Bazley's bounds for two charged anyons with statistics parameter 1/3 in a trap

Two anyons in a plane gain the phase exp(iπα), α = 1/3, on exchange, and their wavefunction vanishes at contact. They have H = ½(p₁² + p₂² + r₁² + r₂²) + V in oscillator units, with V = 0.5/r at distance r. E is the second level with relative angular momentum α and an unexcited centre of mass.

Bounds are rounded outwards (lower ones down, upper ones up). Gaps and other percentages come from the printed numbers.

Write the state as f(r) times the free r^(1/3) exp(−r²/4). On f, H = 7/3 + K + V, and means ⟨…⟩ have the weight r^(5/3) exp(−r²/2). Here Krᵏ = k rᵏ − k(k + 2/3) rᵏ⁻², so Kr² = −16/3 + 2r² and Kr⁴ = −(56/3)r² + 4r⁴. ⟨Krᵏ⟩ = 0 and ⟨r⟩ = μ = √2 Γ(11/6)/Γ(4/3) ≈ 1.489719 give ⟨r⁻¹⟩ = (3/5)μ, ⟨r²⟩ = 8/3, ⟨r³⟩ = (11/3)μ, ⟨r⁴⟩ = 112/9, ⟨r⁵⟩ = (187/9)μ, ⟨r⁶⟩ = 2240/27, ⟨r⁷⟩ = (4301/27)μ, ⟨r⁸⟩ = 58240/81 and ⟨r⁹⟩ = (124729/81)μ.

K has eigenfunctions f₀ = 1, f₁ = 1 − (3/8)r² and f₂ = 1 − (3/4)r² + (9/112)r⁴, at 0, 2 and 4, and ⟨f₁²⟩ = ⟨1 − (3/4)r² + (9/64)r⁴⟩ = 1 − 2 + 7/4 = 3/4 and ⟨f₂²⟩ = ⟨1 − (3/2)r² + (81/112)r⁴ − (27/224)r⁶ + (81/12544)r⁸⟩ = 1 − 4 + 9 − 10 + 65/14 = 9/14. If P projects on the first n, Schwarz's inequality gives Bazley's V ≥ P(PV⁻¹P)⁻¹P. K plus this smaller operator is an n × n matrix with all other levels untouched, so its levels are lower bounds. V⁻¹ = r/0.5 needs
⟨f₀|r|f₀⟩ = ⟨r⟩ = μ
⟨f₀|r|f₁⟩ = ⟨r − (3/8)r³⟩ = μ − (11/8)μ = −(3/8)μ
⟨f₁|r|f₁⟩ = ⟨r − (3/4)r³ + (9/64)r⁵⟩ = μ − (11/4)μ + (187/64)μ = (75/64)μ
⟨f₀|r|f₂⟩ = ⟨r − (3/4)r³ + (9/112)r⁵⟩ = μ − (11/4)μ + (187/112)μ = −(9/112)μ
⟨f₁|r|f₂⟩ = ⟨r − (9/8)r³ + (81/224)r⁵ − (27/896)r⁷⟩ = μ − (33/8)μ + (1683/224)μ − (4301/896)μ = −(369/896)μ
⟨f₂|r|f₂⟩ = ⟨r − (3/2)r³ + (81/112)r⁵ − (27/224)r⁷ + (81/12544)r⁹⟩ = μ − (11/2)μ + (1683/112)μ − (4301/224)μ + (124729/12544)μ = (15921/12544)μ.
Normalized, V⁻¹ ≈ [[2.979, −1.290, −0.2986], [−1.290, 4.655, −1.767], [−0.2986, −1.767, 5.882]], which is inverted before rounding.
For n = 2, inverting and adding K gives [[0.381, 0.106], [0.106, 2.244]], with second eigenvalue 1.3125 + √(0.9315² + 0.106²) ≈ 2.250 < 4, so E − 7/3 ≥ 2.250.
For n = 3, inverting and adding K gives [[0.400, 0.134, 0.060], [0.134, 2.287, 0.093], [0.060, 0.093, 4.201]], with second eigenvalue 2.292 < 6, so E − 7/3 ≥ 2.291.

From above, ⟨1/r − (3/8)r⟩ = (3/5)μ − (3/8)μ = (9/40)μ and ⟨1/r − (3/4)r + (9/64)r³⟩ = (3/5)μ − (3/4)μ + (33/64)μ = (117/320)μ give the Ritz matrix [[0.447, 0.194], [0.194, 2.363]], with second eigenvalue 1.405 + √(0.958² + 0.194²) ≈ 2.382. Here are the bounds on E − 7/3, with gaps relative to V's shift of this level, about 0.353.
n | lower | upper | gap
2 | 2.250 | 2.383 | 38%
3 | 2.291 | 2.363 | 20%
4 | 2.308 | 2.358 | 14%
8 | 2.330 | 2.355 | 7.1%
16 | 2.341 | 2.354 | 3.7%
32 | 2.3466 | 2.3531 | 1.8%
The last step divides the gap by 3.7/1.8 ≈ 2.1 ≈ 2^1.1, and 97% of the rest is the lower bound's, measured from the middle of the final enclosure. Even functions miss the cusp f′(0)/f(0) = 3/10. Inner projections and Rayleigh–Ritz on 8 powers of r, odd ones included (30 ms), give 2.3528809523 ≤ E − 7/3 ≤ 2.3528809549. Altogether 4.6862142856 ≤ E ≤ 4.6862142883.